Stability against breakup of charges (−1, +2, +2, −2) of masses (10, 1.5, 1, 1)

Four point charges move in continuous three-dimensional space, with H = Σ pᵢ²/2mᵢ + Σᵢ<ⱼ qᵢqⱼ/rᵢⱼ and ħ = 1. Particles 1 to 4 have charges −1, +2, +2, −2 and masses 10, 1.5, 1, 1. E is the bottom of the spectrum, at zero total momentum. Labels such as 12 name groups of particles. Is there a bound state, and by how much?

All bounds are rounded outwards (lower ones down, upper ones up), with T and the required −V rounded up. Percentages come from the printed numbers and, except the first trial function's, are rounded down.

By the HVZ theorem the continuum starts at the lowest breakup into two fragments. A trial energy proves binding only against lower bounds on those. A fragment with no attraction counts as 0, and a pair with attraction −g/r and ν = 1/mᵢ + 1/mⱼ has −g²/(2ν). Triples are bounded below by a verified local energy (Barta) or by their pairs. Upper bounds come from Gaussians or from their own breakups. Rounded outwards:
12: g = 2, ν = 23/30, energy [−2.6087, −2.6086]
13: g = 2, ν = 1.1, energy [−1.8182, −1.8181]
24: g = 4, ν = 5/3, energy −4.8
34: g = 4, ν = 2, energy −4
123: [−2.6128, −2.6086], not shown to be below its pair 12
124: [−4.9061, −4.8932], at least 1.9% below its pair 24
134: [−4.0193, −4.0071], at least 0.17% below its pair 34
234: [−4.8263, −4.8035], at least 0.072% below its pair 24

The breakups are:
fragments | their charges | energy
13 + 24 | +1, 0 | [−6.6182, −6.6181]
12 + 34 | +1, 0 | [−6.6087, −6.6086]
124 + 3 | −1, +2 | [−4.9061, −4.8932]
234 + 1 | +2, −1 | [−4.8263, −4.8035]
134 + 2 | −1, +2 | [−4.0193, −4.0071]
123 + 4 | +3, −2 | [−2.6128, −2.6086]
14 + 23 | −3, +4 | 0
The lowest is 13 + 24.

A first trial function is exp(−Σ aᵢⱼrᵢⱼ²), with a₁₂ = 0.013, a₁₃ = 0.93, a₂₄ = 1.6, a₃₄ = 0.0076 and the rest zero. Its kinetic energy is (3/2)Σaν ≈ (3/2)(0.013 × 23/30 + 0.93 × 1.1 + 1.6 × 5/3 + 0.0076 × 2) ≈ 5.57. Each ⟨1/r⟩ is √(8/(πΩ)), where Ω is the pair's resistance in a network of conductances aᵢⱼ: Ω₁₂ = 48.77, Ω₁₃ = 1.070, Ω₁₄ = 48.94, Ω₂₃ = 49.06, Ω₂₄ = 0.6231, Ω₃₄ = 49.22. The potential energy is −2 × 0.2285 − 2 × 1.543 + 2 × 0.2281 + 4 × 0.2278 − 4 × 2.022 − 4 × 0.2275 ≈ −11.17. The total, about −5.60, is 15% short of −6.6182.

Sums of such Gaussians, with every aᵢⱼ locally optimized as a random search adds terms, under a growing cap on their widths, give in ball arithmetic the upper bounds U. Margins are relative, and rounded down.
Gaussians | U | margin below −6.6182 | seconds
1 | −5.59 | −15.6% | 0.07
3 | −6.39 | −3.45% | 0.2
8 | −6.57 | −0.729% | 0.7
20 | −6.8998 | 4.25% | 1.4
60 | −6.9623 | 5.19% | 3.1
200 | −6.9693 | 5.30% | 13
With one Gaussian, this search didn't improve on the function above.

U first passes −6.6182 with 20 Gaussians. The system is bound, by at least 0.351. A separate splitting of H into triples gives E ≥ −7.899, so the binding energy is at most 1.29.

In the last trial state (⟨1/r⟩ is rounded so as to raise the energy, and ⟨r⟩ is uncertified):
pairs | qᵢqⱼ | ⟨1/r⟩ | ⟨r⟩ | ⟨r⟩ of the pair alone
12 | −2 | 1.9813 | 0.814 | 0.575
13 | −2 | 1.3958 | 1.07 | 0.825
14 | +2 | 1.1806 | 1.12 | –
23 | +4 | 0.96215 | 1.33 | –
24 | −4 | 1.8043 | 0.908 | 0.625
34 | −4 | 1.5441 | 1.02 | 0.750
Its potential energy is thus V ≤ −13.938, and its kinetic energy is found to be T ≤ 2.8824/m₁ + 3.3160/m₂ + 1.7876/m₃ + 2.6831/m₄. For other masses the same state, best dilated, gives E ≤ −V²/(4T). That proves binding if it's below each breakup whose fragments don't have opposite charges, since a 1/r tail binds any that do. For example:
change | T | E ≤ | those breakups ≥ | verdict
m₁ × 0.8 | 7.0417 | −6.897 | −6.578 (13 + 24) | bound
m₁ × 1.25 | 6.9120 | −7.026 | −6.679 (12 + 34) | bound
m₂ × 0.8 | 7.5223 | −6.456 | −6.182 (13 + 24) | bound
m₂ × 1.25 | 6.5275 | −7.440 | −7.158 (12 + 34) | bound
m₃ × 0.8 | 7.4166 | −6.548 | −6.282 (13 + 24) | bound
m₃ × 1.25 | 6.6121 | −7.345 | −7.054 (12 + 34) | bound
m₄ × 0.8 | 7.6404 | −6.356 | −6.165 (12 + 34) | bound
m₄ × 1.25 | 6.4330 | −7.549 | −7.273 (13 + 24) | bound
At the original masses it's enough that −V ≥ 13.584 > √(4 × 6.9697 × 6.6182). The repulsions add up to at most 6.210 and can only raise thresholds, so they could all be 5.7% stronger.

Suppose that only one level of the trial state's symmetry lay below ρ = −6.6182, which isn't proved. With the state's variance of 2.06 and ρ − U ≥ 0.351, Temple's inequality would give E ≥ −6.96939 − 2.06/0.351 ≥ −12.84, no better than −7.899. A further calculation, which weights the residual by the inverse kinetic energy (Lehmann and Goerisch), would give −6.9876. Without the hypothesis, this shows only that some level lies between that value and ρ.